Certified correlations of the spin-(1, ½) XXZ chain

Each cell n ∈ ℤ has spins aₙ and bₙ of lengths 1 and ½ (ħ = 1), and

H = Σₙ [aˣₙbˣₙ + aʸₙbʸₙ + bˣₙaˣₙ₊₁ + bʸₙaʸₙ₊₁ + 3 (aᶻₙbᶻₙ + bᶻₙaᶻₙ₊₁)].

Bound the mean of O = (aᶻₙ)², averaged over n, in every ground state, and then other correlations.

Bounds, including those on probabilities, are rounded outwards (lower ones down, upper ones up). Widths and probabilities come from the printed bounds.

The spectrum of O runs from 0 to 1. A matrix-product state of bond dimension χ = 16 has energy at most U = −3.165696 per cell. A ground state of H is a trial state for H + tΣₙO, so if that operator's energy is at least L(t), then t⟨O⟩ ≥ L(t) − U.

For t = 0.5, that operator is the sum of the translates of

K = 0.75 (aˣ₂bˣ₂ + aʸ₂bʸ₂) + 0.25 (aˣ₃bˣ₃ + aʸ₃bʸ₃) + 0.25 (bˣ₁aˣ₂ + bʸ₁aʸ₂) + 0.75 (bˣ₂aˣ₃ + bʸ₂aʸ₃) + 3 aᶻ₂bᶻ₂ + 3 bᶻ₂aᶻ₃ + 0.25 (aᶻ₂)² + 0.25 (aᶻ₃)².

The sectors of K begin at −2.6851 for total Sᶻ = ±½, −2.660 for ±3/2, −2.629 for ±5/2 and 3.5 for ±7/2. So ⟨O⟩ ≥ (−2.686 + 3.165696)/0.5 ≥ 0.959.

For t = −0.5, take

K = 0.75 (aˣ₂bˣ₂ + aʸ₂bʸ₂) + 0.25 (aˣ₃bˣ₃ + aʸ₃bʸ₃) + 0.25 (bˣ₁aˣ₂ + bʸ₁aʸ₂) + 0.75 (bˣ₂aˣ₃ + bʸ₂aʸ₃) + 3 aᶻ₂bᶻ₂ + 3 bᶻ₂aᶻ₃ − 0.25 (aᶻ₂)² − 0.25 (aᶻ₃)².

The sectors of K begin at −3.6543 for total Sᶻ = ±½, −3.637 for ±3/2, −3.616 for ±5/2 and 2.5 for ±7/2. So ⟨O⟩ ≤ (−3.655 + 3.165696)/(−0.5) ≤ 0.979.

Averaged over translations, any state's density matrix on the consecutive sites b₁, a₂, b₂, a₃, b₃, a₄, b₄ (written b₁…b₄) has equal marginals on its first and last five spins. Minimizing the energy over all such matrices, at round values of t picked with hindsight from the optimization below, gives:

t | L(t) | ⟨O⟩
−0.1 | −3.263057 | ≤ 0.97361
−0.05 | −3.214369 | ≤ 0.97346
−0.02 | −3.1851663 | ≤ 0.97352
0.02 | −3.1462419 | ≥ 0.97270
0.05 | −3.117058 | ≥ 0.97276
0.1 | −3.068436 | ≥ 0.97260

With t optimized for each side (in places only coarsely), and shown rounded, the interval closes as follows. Each row rests on separate certificates, which are not printed. Widths are fractions of the operator's spectral range.

best cluster tried of each length, by L(0) | L(0) | best t found (lower, upper) | ⟨O⟩ | width | time
a₁b₁a₂ | −3.213 | 1.8, −8.6 | 0.948 to 0.994 | 4.6% | 0.1 s
a₁…b₂ | −3.1712 | 0.80, −1.2 | 0.957 to 0.981 | 2.4% | 0.1 s
b₁…b₃ | −3.16607 | 0.26, −0.29 | 0.9699 to 0.9753 | 0.54% | 0.2 s
a₁…b₃ | −3.16584 | 0.17, −0.18 | 0.9714 to 0.9746 | 0.32% | 0.6 s
b₁…b₄ | −3.165703 | 0.042, −0.042 | 0.97277 to 0.97345 | 0.068% | 9 s

Without any U, b₁…b₄ allows 0 to 1; with U = −2.99999 (χ = 1), 0.875 to 1; with U = −3.16531 (χ = 2), 0.9704 to 0.9757.

The same method bounds other means. The last two columns, from the density matrix that gives L(0) and from the trial state, are uncertified.

operator | spectral range | proved on b₁…b₄ | width | at L(0) | trial state
aˣₙbˣₙ + aʸₙbʸₙ | 1.414 | −0.1661 to −0.1631 | 0.21% | −0.1646 | −0.1645
aᶻₙbᶻₙ | 1 | −0.47315 to −0.47237 | 0.078% | −0.47276 | −0.47277
(aᶻₙ)² | 1 | 0.97277 to 0.97345 | 0.068% | 0.97311 | 0.97312
aᶻₙaᶻₙ₊₁ | 2 | 0.9436 to 0.9451 | 0.075% | 0.9444 | 0.9444
aˣₙaˣₙ₊₁ + aʸₙaʸₙ₊₁ | 2.828 | 0.02832 to 0.02928 | 0.034% | 0.02880 | 0.02872
bᶻₙbᶻₙ₊₁ | 0.5 | 0.22296 to 0.22362 | 0.13% | 0.22329 | 0.22330
bˣₙbˣₙ₊₁ + bʸₙbʸₙ₊₁ | 1 | 0.01322 to 0.01369 | 0.047% | 0.01345 | 0.01342
aᶻₙbᶻₙ₊₁ | 1 | −0.4592 to −0.4580 | 0.12% | −0.4586 | −0.4586
aˣₙbˣₙ₊₁ + aʸₙbʸₙ₊₁ | 1.414 | −0.0064 to −0.0039 | 0.18% | −0.0052 | −0.0049

These averages over n have consequences. The spin aₙ has z component 0 with mean probability 2.6 to 2.8%.